Four spins coupled to three boson modes

X and Z are Pauli matrices, a string is a product of them, and a₁, a₂ and a₃ annihilate bosons. Enclose the lowest eigenvalue E₀ of
  (a) H = −2X₁ − 2X₂ − 2X₃ − 3X₄ + 4a₁†a₁ + (a₁ + a₁†)(Z₁ + Z₂ + Z₃) + a₂†a₂ + (a₂ + a₂†)(2Z₁ + Z₂ − Z₃ + 2Z₄) + a₃†a₃ + (a₃ + a₃†)(−Z₁ − Z₂ + 2Z₄)
  (b) H = −3X₁ − 4X₂ − 4X₃ − X₄ + a₁†a₁ + (a₁ + a₁†)(2Z₁ + Z₂ + Z₃) + a₂†a₂ + (a₂ + a₂†)(−Z₁ − Z₂ − Z₃ + 2Z₄) + 2a₃†a₃ + (a₃ + a₃†)(Z₁ + 2Z₂ + Z₄)
  (c) H = −4X₁ − 3X₂ − 2X₃ − X₄ + a₁†a₁ + (a₁ + a₁†)(Z₁ + 2Z₂ + 2Z₃) + 4a₂†a₂ + (a₂ + a₂†)(Z₁ + 2Z₂ + Z₃ + Z₄) + a₃†a₃ + (a₃ + a₃†)(−Z₁ + Z₂ + Z₄)

Bounds are rounded outwards (lower ones down, upper ones up). Percentages come from the rounded numbers as printed.

(a) A mode of frequency ω that couples to a spin operator Q has ωa†a + (a + a†)Q = ω(a + Q/ω)†(a + Q/ω) − Q²/ω. The first term is nonnegative, and is dropped. Here Q²/ω is
  (Z₁ + Z₂ + Z₃)²/4 = 3/4 + (1/2)Z₁Z₂ + (1/2)Z₁Z₃ + (1/2)Z₂Z₃, for a₁
  (2Z₁ + Z₂ − Z₃ + 2Z₄)²/1 = 10 + 4Z₁Z₂ − 4Z₁Z₃ + 8Z₁Z₄ − 2Z₂Z₃ + 4Z₂Z₄ − 4Z₃Z₄, for a₂
  (−Z₁ − Z₂ + 2Z₄)²/1 = 6 + 2Z₁Z₂ − 4Z₁Z₄ − 4Z₂Z₄, for a₃
so H ≥ −67/4 + K, with K = −2X₁ − 2X₂ − 2X₃ − 3X₄ − (13/2)Z₁Z₂ + (7/2)Z₁Z₃ + (3/2)Z₂Z₃ − 4Z₁Z₄ + 4Z₃Z₄. On any set of mutually anticommuting strings P, Σ⟨P⟩² ≤ 1, because the operator Σ⟨P⟩P has the mean Σ⟨P⟩² and squares to that same number. These inequalities can be added with weights. The weighted sets
  5 × {X₁, Z₁Z₂}
  4 × {X₂, Z₁Z₂}
  1 × {X₁, Z₁Z₃}
  4 × {X₃, Z₁Z₃}
  2 × {X₂, Z₂Z₃}
  6 × {X₄, Z₁Z₄}
  2 × {X₃, Z₃Z₄}
  4 × {X₄, Z₃Z₄}
add up to 6⟨X₁⟩² + 6⟨X₂⟩² + 6⟨X₃⟩² + 10⟨X₄⟩² + 9⟨Z₁Z₂⟩² + 5⟨Z₁Z₃⟩² + 2⟨Z₂Z₃⟩² + 6⟨Z₁Z₄⟩² + 6⟨Z₃Z₄⟩² ≤ 28. By Cauchy–Schwarz, with each squared coupling divided by its coefficient in that sum,
  ⟨K⟩² ≤ 28·(4/6 + 4/6 + 4/6 + 9/10 + (169/4)/9 + (49/4)/5 + (9/4)/2 + 16/6 + 16/6) = 41587/90,
so E₀ ≥ −38.2460.

For an upper bound, give the spins (⟨Z⟩, ⟨X⟩) = (1, 0), (0.96, 0.28), (−0.96, 0.28), (1, 0), so that ⟨Q⟩ is 1 for a₁, 5.92 for a₂ and 0.04 for a₃. A coherent state with a = −⟨Q⟩/ω adds −⟨Q⟩²/ω, and ⟨H⟩ = −2·0.28 − 2·0.28 − 0.25 − 35.0464 − 0.0016 = −36.418.

Hence −38.2460 ≤ E₀ ≤ −36.418, a gap of 5.0% of the trial energy's depth below the mean over all spin states with no bosons (at 0).

(b) Here Q²/ω is
  (2Z₁ + Z₂ + Z₃)²/1 = 6 + 4Z₁Z₂ + 4Z₁Z₃ + 2Z₂Z₃, for a₁
  (−Z₁ − Z₂ − Z₃ + 2Z₄)²/1 = 7 + 2Z₁Z₂ + 2Z₁Z₃ − 4Z₁Z₄ + 2Z₂Z₃ − 4Z₂Z₄ − 4Z₃Z₄, for a₂
  (Z₁ + 2Z₂ + Z₄)²/2 = 3 + 2Z₁Z₂ + Z₁Z₄ + 2Z₂Z₄, for a₃
so H ≥ −16 + K, with K = −3X₁ − 4X₂ − 4X₃ − X₄ − 8Z₁Z₂ − 6Z₁Z₃ − 4Z₂Z₃ + 3Z₁Z₄ + 2Z₂Z₄ + 4Z₃Z₄. The weighted sets
  5 × {X₁, Z₁Z₂}
  3 × {X₂, Z₁Z₂}
  1 × {X₁, Z₁Z₃}
  5 × {X₃, Z₁Z₃}
  4 × {X₂, Z₂Z₃}
  1 × {X₁, Z₁Z₄}
  2 × {X₄, Z₁Z₄}
  2 × {X₂, Z₂Z₄}
  4 × {X₃, Z₃Z₄}
add up to 7⟨X₁⟩² + 9⟨X₂⟩² + 9⟨X₃⟩² + 2⟨X₄⟩² + 8⟨Z₁Z₂⟩² + 6⟨Z₁Z₃⟩² + 4⟨Z₂Z₃⟩² + 3⟨Z₁Z₄⟩² + 2⟨Z₂Z₄⟩² + 4⟨Z₃Z₄⟩² ≤ 27. By Cauchy–Schwarz,
  ⟨K⟩² ≤ 27·(9/7 + 16/9 + 16/9 + 1/2 + 64/8 + 36/6 + 16/4 + 9/3 + 4/2 + 16/4) = 12225/14,
so E₀ ≥ −45.5502.

For an upper bound, give the spins (⟨Z⟩, ⟨X⟩) = (1, 0), (0.96, 0.28), (0.96, 0.28), (−1, 0), so that ⟨Q⟩ is 3.92 for a₁, −4.92 for a₂ and 1.92 for a₃. Then ⟨H⟩ = −4·0.28 − 4·0.28 − 15.3664 − 24.2064 − 0.5·3.6864 = −43.656.

Hence −45.5502 ≤ E₀ ≤ −43.656, a gap of 4.3% of the trial energy's depth below the mean over all spin states with no bosons (at 0).

(c) Here Q²/ω is
  (Z₁ + 2Z₂ + 2Z₃)²/1 = 9 + 4Z₁Z₂ + 4Z₁Z₃ + 8Z₂Z₃, for a₁
  (Z₁ + 2Z₂ + Z₃ + Z₄)²/4 = 7/4 + Z₁Z₂ + (1/2)Z₁Z₃ + (1/2)Z₁Z₄ + Z₂Z₃ + Z₂Z₄ + (1/2)Z₃Z₄, for a₂
  (−Z₁ + Z₂ + Z₄)²/1 = 3 − 2Z₁Z₂ − 2Z₁Z₄ + 2Z₂Z₄, for a₃
so H ≥ −55/4 + K, with K = −4X₁ − 3X₂ − 2X₃ − X₄ − 3Z₁Z₂ − (9/2)Z₁Z₃ − 9Z₂Z₃ + (3/2)Z₁Z₄ − 3Z₂Z₄ − (1/2)Z₃Z₄. The weighted sets
  4 × {X₁, Z₁Z₂}
  6 × {X₁, Z₁Z₃}
  7 × {X₂, Z₂Z₃}
  5 × {X₃, Z₂Z₃}
  1 × {X₁, Z₁Z₄}
  1 × {X₄, Z₁Z₄}
  2 × {X₂, Z₂Z₄}
  2 × {X₄, Z₂Z₄}
  1 × {X₃, Z₃Z₄}
add up to 11⟨X₁⟩² + 9⟨X₂⟩² + 6⟨X₃⟩² + 3⟨X₄⟩² + 4⟨Z₁Z₂⟩² + 6⟨Z₁Z₃⟩² + 12⟨Z₂Z₃⟩² + 2⟨Z₁Z₄⟩² + 4⟨Z₂Z₄⟩² + ⟨Z₃Z₄⟩² ≤ 29. By Cauchy–Schwarz,
  ⟨K⟩² ≤ 29·(16/11 + 9/9 + 4/6 + 1/3 + 9/4 + (81/4)/6 + 81/12 + (9/4)/2 + 9/4 + (1/4)/1) = 6206/11,
so E₀ ≥ −37.5026.

For an upper bound, give the spins (⟨Z⟩, ⟨X⟩) = (−0.96, 0.28), (−1, 0), (−1, 0), (−0.96, 0.28), so that ⟨Q⟩ is −4.96 for a₁, −4.92 for a₂ and −1 for a₃. Then ⟨H⟩ = −4·0.28 − 0.28 − 24.6016 − 0.25·24.2064 − 1 = −33.0532.

Hence −37.5026 ≤ E₀ ≤ −33.0532, a gap of 13% of the trial energy's depth below the mean over all spin states with no bosons (at 0).